A ring of 26 squares around 1/3 of a flux quantum

· · A B C · ·
D E F G H I ·
J K ○ L M N O
P Q R S T U ·
V W X · · Y ·
· · Z · · · ·

A flux f = 1/3 threads the hole ○, and the lettered unit squares are field-free, with Neumann walls. Bound the lowest eigenvalue λ₁ of the continuum magnetic Laplacian.

Bounds, including those on the difference between two levels, are rounded outwards (lower ones down, upper ones up). Gaps and that difference come from the printed bounds.

For an upper bound, let ψ have constant modulus, and let its phase change only across the strips from the hole to the outside: AF and JK of length 2; RXZ of length 3; LMNO of length 4. They add like resistors, to Σ1/length = 19/12, so λ₁ ≤ (2π/3)²/(26×19/12) ≤ 0.107.

From below, split ψ into its means on the squares and a remainder, which costs at least π². That gives 1/λ₁ ≤ 1/a + 1/π², where a is the lowest level of the squares' graph Laplacian, with the phase 2π/3 on QR and WX. Less 0.0269, that matrix has these Gaussian pivots:

square | neighbours | diagonal | pivot
A | B F | 1.9731 | 1.973
B | A C G | 2.9731 | 2.466
C | B H | 1.9731 | 1.568
D | E J | 1.9731 | 1.973
E | D F K | 2.9731 | 2.466
F | A E G | 2.9731 | 1.930
G | B F H L | 3.9731 | 2.642
H | C G I M | 3.9731 | 2.642
I | H N | 1.9731 | 1.595
J | D K P | 2.9731 | 2.330
K | E J Q | 2.9731 | 1.753
L | G M S | 2.9731 | 2.453
M | H L N T | 3.9731 | 2.863
N | I M O U | 3.9731 | 2.743
O | N | 0.9731 | 0.609
P | J Q V | 2.9731 | 2.366
Q | K P R W | 3.9731 | 2.654
R | Q S X | 2.9731 | 2.596
S | L R T | 2.9731 | 2.052
T | M S U | 2.9731 | 1.734
U | N T Y | 2.9731 | 1.293
V | P W | 1.9731 | 1.406
W | Q V X | 2.9731 | 1.409
X | R W Z | 2.9731 | 1.307
Y | U | 0.9731 | 0.147
Z | X | 0.9731 | 0.0014

All 26 are positive, so a > 0.0269 and λ₁ ≥ 0.0268. On Crouzeix–Raviart triangles of diameter h:

h | edges | Liu's bound | linear Ritz | gap/Ritz | time
1 | 172 | 0.0295 | 0.0383 | 23% | 30 ms
1/2 | 656 | 0.0318 | 0.0354 | 10% | 50 ms
1/4 | 2560 | 0.0328 | 0.0343 | 4.4% | 90 ms
1/8 | 10112 | 0.03328 | 0.03385 | 1.7% | 0.4 s

Given Liu's bound on a higher level, Lehmann–Goerisch with quartic elements encloses two.

f | graph bound | given | λ₁ | λ₂ | strips' bound
1/10 | 0.00256 | λ₃ ≥ 0.391 | 0.003227 to 0.003229 | 0.1676 to 0.1677 | 6π²/6175 ≤ 0.00959
1/5 | 0.0100 | λ₃ ≥ 0.396 | 0.01268 to 0.01269 | 0.1521 to 0.1522 | 24π²/6175 ≤ 0.0384
3/10 | 0.0220 | λ₃ ≥ 0.402 | 0.02762 to 0.02763 | 0.1302 to 0.1303 | 54π²/6175 ≤ 0.0864
1/3 | 0.0268 | λ₃ ≥ 0.403 | 0.03356 to 0.03357 | 0.1222 to 0.1223 | 8π²/741 ≤ 0.107
2/5 | 0.0370 | λ₃ ≥ 0.406 | 0.04613 to 0.04614 | 0.1065 to 0.1066 | 96π²/6175 ≤ 0.154
9/20 | 0.0442 | λ₃ ≥ 0.407 | 0.05478 to 0.05479 | 0.09641 to 0.09642 | 243π²/12350 ≤ 0.195
1/2 | 0.0476 | λ₃ ≥ 0.407 | 0.05893 to 0.05894 | 0.09177 to 0.09179 | 6π²/247 ≤ 0.240

At f = 1/2 they avoid crossing by 0.0328 to 0.0329, and the lower quartic state has these probabilities, in percent and uncertified:

   ·    ·  3.3  4.7  5.9    ·    ·
<0.1  0.4  2.3  4.7  6.3  7.5    ·
<0.1  0.1    ○  5.0  6.6  7.9  8.8
 0.4  0.7  2.0  4.4  6.7  8.2    ·
 0.7  1.1  1.7    ·    ·  8.8    ·
   ·    ·  1.8    ·    ·    ·    ·